Casimir bounds for a Heisenberg magnet in a field on an infinite decorated chain of five sites per cell

Site i has spin sᵢ and spin vector Sᵢ (ħ = 1). H is the sum of h over all shifts of the site numbers by multiples of 5. Enclose the ground-state energy per cell, e₀, for
  (a) h = 3S₁·S₄ + 3S₁·S₆ + 2S₂·S₄ + S₂·S₅ + S₂·S₇ + 3S₃·S₅ − 9(S₁ᶻ + S₂ᶻ + S₃ᶻ + S₄ᶻ + S₅ᶻ), with all spins 1
  (b) h = S₁·S₄ + S₁·S₆ + S₂·S₄ + S₂·S₅ + S₂·S₇ + S₃·S₅ − 7(S₁ᶻ + S₂ᶻ + S₃ᶻ + S₄ᶻ + S₅ᶻ), with all spins 3/2

Bounds are rounded outwards (lower ones down, upper ones up). Percentages come from the rounded numbers as printed.

(a) Giving each term its own lowest eigenvalue, e₀ ≥ −71. Larger blocks can do better, and the addition of angular momenta solves some of them. Translates of a term count as the same term.

If the spins of two groups of sites add up to p ≥ q, the scalar product of their spin vectors is at least −q(p + 1). Two groups of sites whose spins add up to p and q have, at total spin S, a scalar product of at least [S(S+1) − p(p+1) − q(q+1)]/2. When a block's field μ equals one of its allowed values of S, S(S+1)/2 − μS is least there. Allowing single bonds to take shares of the field, write h as the sum of the left sides in
  (1/2)(−S₃·S₅) ≥ −1/2
  2(−S₃ᶻ) ≥ −2
  S₆·S₁ ≥ −1·2 = −2
  2[S₆·S₁ − (S₁ + S₆)ᶻ] ≥ 2[(2 − 2·2)/2 − 1] = −4
  S₁·S₄ − (S₁ + S₄)ᶻ ≥ (2 − 2·2)/2 − 1 = −2
  2[S₁·S₄ − 2(S₁ + S₄)ᶻ] ≥ 2[(6 − 2·2)/2 − 4] = −6
  (1/2)[S₇·S₂ − (S₂ + S₇)ᶻ] ≥ (1/2)[(2 − 2·2)/2 − 1] = −1
  (1/2)[S₇·S₂ − 2(S₂ + S₇)ᶻ] ≥ (1/2)[(6 − 2·2)/2 − 4] = −3/2
  2[S₂·S₄ − 2(S₂ + S₄)ᶻ] ≥ −6
  S₂·S₅ − 2(S₂ + S₅)ᶻ ≥ (6 − 2·2)/2 − 4 = −3
  (7/2)[S₃·S₅ − 2(S₃ + S₅)ᶻ] ≥ (7/2)[(6 − 2·2)/2 − 4] = −21/2
The shared terms add up: −1/2 + 7/2 = 3 for S₃·S₅; −2 − (7/2)·2 = −9 for S₃ᶻ; 1 + 2 = 3 for S₁·S₆, S₁·S₄; −2·2 − 1 − 2·2 = −9 for S₁ᶻ; −1 − 2·2 − 2·2 = −9 for S₄ᶻ; 1/2 + 1/2 = 1 for S₂·S₇; −(1/2)·2 − (1/2)·4 − 2·2 − 1·2 = −9 for S₂ᶻ; −1·2 − (7/2)·2 = −9 for S₅ᶻ. So e₀ ≥ −77/2 = −38.5.

Allowing stars (a site with some of its neighbours), write h as the sum of the left sides in
  3(−S₃ᶻ) ≥ −3
  (5/4)[S₆·S₁ − (S₁ + S₆)ᶻ] ≥ (5/4)[(2 − 2·2)/2 − 1] = −5/2
  (3/2)[S₁·S₄ − (S₁ + S₄)ᶻ] ≥ (3/2)[(2 − 2·2)/2 − 1] = −3
  S₇·S₂ − 2(S₂ + S₇)ᶻ ≥ −3
  S₂·S₄ − 2(S₂ + S₄)ᶻ ≥ −3
  3[S₃·S₅ − 2(S₃ + S₅)ᶻ] ≥ 3[(6 − 2·2)/2 − 4] = −9
  (5/4)[S₆·(S₁ + S₉) − 2(S₁ + S₆ + S₉)ᶻ] ≥ (5/4)[(6 − 2 − 6)/2 − 4] = −25/4
  (1/4)S₆·(S₁ + S₉ + S₁₁) ≥ −(1/4)·1·4 = −1
  S₂·(S₄ + S₅) − 3(S₂ + S₄ + S₅)ᶻ ≥ (12 − 2 − 6)/2 − 9 = −7
Here −3 − 3·2 = −9 for S₃ᶻ; 5/4 + 5/4 + (1/4)·2 = 3 for S₁·S₆; −(5/4)·2 − 3/2 − (5/4)·4 = −9 for S₁ᶻ; 3/2 + 5/4 + 1/4 = 3 for S₁·S₄; −3/2 − 1·2 − (5/4)·2 − 1·3 = −9 for S₄ᶻ; −1·4 − 1·2 − 1·3 = −9 for S₂ᶻ; 1 + 1 = 2 for S₂·S₄; −3·2 − 1·3 = −9 for S₅ᶻ. So e₀ ≥ −151/4 = −37.75.

For an upper bound, take the state, repeated every ten sites, with
  S₆ and S₉ + S₁₁ (spin 2) coupled to spin 2 up, with scalar product −1 and ⟨S₆ᶻ⟩ = 1/3, ⟨S₉ᶻ⟩ = ⟨S₁₁ᶻ⟩ = 5/6
  S₁₀ᶻ = S₂ᶻ = S₃ᶻ = S₄ᶻ = S₅ᶻ = S₇ᶻ = S₈ᶻ = 1
In a group of sites at its largest spin p, Sᵢ acts as sᵢ/p times the group's spin, and an inner bond gives sᵢsⱼ. The moments follow from a rule: if spins p and q are coupled to total spin S with Sᶻ = S, the first has the mean z component [S(S+1) + p(p+1) − q(q+1)]/(2S + 2). A bond between separate factors of the state gives ⟨Sᵢᶻ⟩⟨Sⱼᶻ⟩. Two cells give e₀ ≤ [3·(5/6) + 3·(5/6)·(1/3) + 2 + 1 + 1 + 3 + 3·(−1/2) + 3·(−1/2) + 2·(5/6) + 1 + 1 + 3 − 9·9]/2 = −67/2 = −33.5.

Hence −37.75 ≤ e₀ ≤ −33.5, a gap of 13% of the trial energy's depth below the spectrum's mean (at 0).

(b) Term by term, e₀ ≥ −75.

Allowing single bonds to take shares of the field, write h as the sum of the left sides in
  (2/3)(−S₃·S₅) ≥ −3/2
  2(−S₃ᶻ) ≥ −3
  −S₄ᶻ ≥ −3/2
  S₆·S₁ − 2(S₁ + S₆)ᶻ ≥ (6 − 2·(15/4))/2 − 4 = −19/4
  S₁·S₄ − 3(S₁ + S₄)ᶻ ≥ (12 − 2·(15/4))/2 − 9 = −27/4
  S₇·S₂ − (S₂ + S₇)ᶻ ≥ (2 − 2·(15/4))/2 − 1 = −15/4
  S₂·S₄ − 3(S₂ + S₄)ᶻ ≥ −27/4
  S₂·S₅ − 2(S₂ + S₅)ᶻ ≥ −19/4
  (5/3)[S₃·S₅ − 3(S₃ + S₅)ᶻ] ≥ (5/3)[(12 − 2·(15/4))/2 − 9] = −45/4
Here −2/3 + 5/3 = 1 for S₃·S₅; −2 − (5/3)·3 = −7 for S₃ᶻ; −1 − 1·3 − 1·3 = −7 for S₄ᶻ; −1·4 − 1·3 = −7 for S₁ᶻ; −1·2 − 1·3 − 1·2 = −7 for S₂ᶻ; −1·2 − (5/3)·3 = −7 for S₅ᶻ. So e₀ ≥ −44.

Allowing stars, write h as the sum of the left sides in
  (1/6)(−S₃·S₅) ≥ −3/8
  (7/2)(−S₃ᶻ) ≥ −21/4
  (1/4)[S₇·S₂ − (S₂ + S₇)ᶻ] ≥ (1/4)[(2 − 2·(15/4))/2 − 1] = −15/16
  (3/4)[S₇·S₂ − 2(S₂ + S₇)ᶻ] ≥ (3/4)[(6 − 2·(15/4))/2 − 4] = −57/16
  (7/6)[S₃·S₅ − 3(S₃ + S₅)ᶻ] ≥ (7/6)[(12 − 2·(15/4))/2 − 9] = −63/8
  S₆·(S₁ + S₉) − (7/2)(S₁ + S₆ + S₉)ᶻ ≥ (63/4 − 15/4 − 12)/2 − 49/4 = −49/4
  S₂·(S₄ + S₅) − (7/2)(S₂ + S₄ + S₅)ᶻ ≥ −49/4
Here −1/6 + 7/6 = 1 for S₃·S₅; −7/2 − (7/6)·3 = −7 for S₃ᶻ; 1/4 + 3/4 = 1 for S₂·S₇; −(1/4)·2 − (3/4)·4 − 1·(7/2) = −7 for S₂ᶻ; −(7/6)·3 − 1·(7/2) = −7 for S₅ᶻ; −1·7 = −7 for S₁ᶻ; −1·(7/2) − 1·(7/2) = −7 for S₄ᶻ. So e₀ ≥ −85/2 = −42.5.

For an upper bound, take the state, repeated every ten sites, with
  S₇ and S₂ + S₉ + S₁₀ (spin 9/2) coupled to spin 5 up, with scalar product 3/4 and ⟨S₂ᶻ⟩ = ⟨S₉ᶻ⟩ = ⟨S₁₀ᶻ⟩ = 17/12, ⟨S₇ᶻ⟩ = 3/4
  S₁ᶻ = S₃ᶻ = S₄ᶻ = S₅ᶻ = S₆ᶻ = S₈ᶻ = 3/2
Two cells give e₀ ≤ [(3/2)·(3/2) + (3/2)·(3/2) + (17/12)·(3/2) + (17/12)·(3/2) + 1/4 + 9/4 + (3/2)·(17/12) + (3/2)·(3/2) + 1/4 + 1/4 + (3/4)·(17/12) + (3/2)·(17/12) − 7·14]/2 = −1259/32 ≤ −39.3437.

Hence −42.5 ≤ e₀ ≤ −39.3437, a gap of 8.0% of the trial energy's depth below the spectrum's mean (at 0).